Landau levels with both Rashba and Dresselhaus coupling

An electron in the continuum plane has H = ½π² + 0.4(σ_xπ_y − σ_yπ_x) + 0.8(σ_xπ_x − σ_yπ_y) + σ_z, with π = p + (−y, x) for a field B = 2, Pauli matrices σ and ħ = m = e = 1. With n the Landau index, the parity (−1)ⁿσ_z is conserved. Enclose E, the second Landau level of parity −1.

Bounds, including intermediate ones, are rounded outwards (lower ones down, upper ones up). Relative gaps come from the printed numbers.

The state (n, σ_z) has energy 2(n + ½) + σ_z. The Rashba term joins (n, ↑) to (n + 1, ↓), with the squared element 2·2·0.4²(n + 1) = 0.64(n + 1). The Dresselhaus term joins (n, ↓) to (n + 1, ↑), with 2.56(n + 1). The sector is a chain with energies aᵢ and bonds bᵢ from i to i + 1:
i | n, spin | aᵢ | bᵢ²
0 | 0, ↓ | 0 | 2.56
1 | 1, ↑ | 4 | 1.28
2 | 2, ↓ | 4 | 7.68
3 | 3, ↑ | 8 | 2.56
4 | 4, ↓ | 8 | 12.8
5 | 5, ↑ | 12 | 3.84
6 | 6, ↓ | 12 | 17.92
7 | 7, ↑ | 16 | 5.12
8 | 8, ↓ | 16 | 23.04
9 | 9, ↑ | 20 | 6.4

Cutting the chain gives upper bounds. For lower bounds, Cauchy–Schwarz trades each bond b of the tail for shifts −w and −b²/w of its two sites. If the tail then stays above ε, there are at most as many levels below ε as negative pivots dᵢ = aᵢ − ε − bᵢ²/dᵢ₊₁.

Keep 4 sites, with w alternating between 0.58 and 1.4 from b₃ on. Site 4 becomes 8 − 1.4 − 2.56/0.58 ≥ 2.186, and site 5 becomes 12 − 0.58 − 12.8/1.4 ≥ 2.277. Every two sites these rise by 1.8 and 0.34. At ε = 2.131:
  d₃ = 5.869 − 0.58 ≈ 5.289
  d₂ = 1.869 − 7.68/5.289 ≈ 0.4169297
  d₁ = 1.869 − 1.28/0.4169297 ≈ −1.201062
  d₀ = −2.131 + 2.56/1.201062 ≈ 0.00045
With one negative pivot, E ≥ 2.131. The plain cut at ε = 2.231 has
  d₃ = 5.769
  d₂ = 1.769 − 7.68/5.769 ≈ 0.4377
  d₁ = 1.769 − 1.28/0.4377 ≈ −1.155
  d₀ = −2.231 + 2.56/1.155 ≈ −0.015
With two negative pivots, E ≤ 2.231.

Keep 8 sites, with w alternating between 0.43 and 1.4 from b₇ on. Site 8 becomes 16 − 1.4 − 5.12/0.43 ≥ 2.6930232, and site 9 becomes 20 − 0.43 − 23.04/1.4 ≥ 3.1128571. Every two sites these rise by 1.0 and 0.34. At ε = 2.1332451:
  d₇ = 13.8667549 − 0.43 ≈ 13.436755
  d₆ = 9.8667549 − 17.92/13.436755 ≈ 8.5330996
  d₅ = 9.8667549 − 3.84/8.5330996 ≈ 9.41674257
  d₄ = 5.8667549 − 12.8/9.41674257 ≈ 4.50747382
  d₃ = 5.8667549 − 2.56/4.50747382 ≈ 5.298809283
  d₂ = 1.8667549 − 7.68/5.298809283 ≈ 0.417372673
  d₁ = 1.8667549 − 1.28/0.417372673 ≈ −1.20004866
  d₀ = −2.1332451 + 2.56/1.20004866 ≈ 0.0000017
With one negative pivot, E ≥ 2.1332451. The plain cut at ε = 2.1332523 has
  d₇ = 13.8667477
  d₆ = 9.8667477 − 17.92/13.8667477 ≈ 8.57444756
  d₅ = 9.8667477 − 3.84/8.57444756 ≈ 9.418905437
  d₄ = 5.8667477 − 12.8/9.418905437 ≈ 4.507778753
  d₃ = 5.8667477 − 2.56/4.507778753 ≈ 5.298840502
  d₂ = 1.8667477 − 7.68/5.298840502 ≈ 0.417374012
  d₁ = 1.8667477 − 1.28/0.417374012 ≈ −1.20004602
  d₀ = −2.1332523 + 2.56/1.20004602 ≈ −0.00000078
With two negative pivots, E ≤ 2.1332523.

In exact arithmetic, with gaps relative to the cyclotron energy 2:
sites | first w | lower | upper | relative gap | seconds
2 | 2.1 | 1.5 | 4.6 | 1.6 | 0.03
3 | 1.5 | 2.0 | 3.3 | 0.65 | 0.04
4 | 0.58 | 2.131 | 2.231 | 0.050 | 0.04
5 | 1.4 | 2.132 | 2.157 | 0.013 | 0.03
6 | 0.46 | 2.1332 | 2.1347 | 7.5e-4 | 0.03
8 | 0.43 | 2.1332451 | 2.1332523 | 3.6e-6 | 0.03
10 | 0.39 | 2.133245560 | 2.133245577 | 8.5e-9 | 0.03

The eigenstate's weights on sites 0 to 7 are about 0.0502, 0.0892, 0.6553, 0.1792, 0.0226, 0.0033, 1.7e-4 and 1.7e-5 (uncertified). They give ⟨σ_z⟩ ≈ −0.457.

The first three levels of each parity:
parity | level | lower | upper
+1 | 1 | 0.54069 | 0.54070
+1 | 2 | 2.30460 | 2.30461
+1 | 3 | 3.80377 | 3.80378
−1 | 1 | −0.60189 | −0.60188
−1 | 2 | 2.13324 | 2.13325
−1 | 3 | 4.73603 | 4.73604
The ground level has parity −1, and the first gap lies between 1.14257 and 1.14259, against 2 without spin–orbit coupling.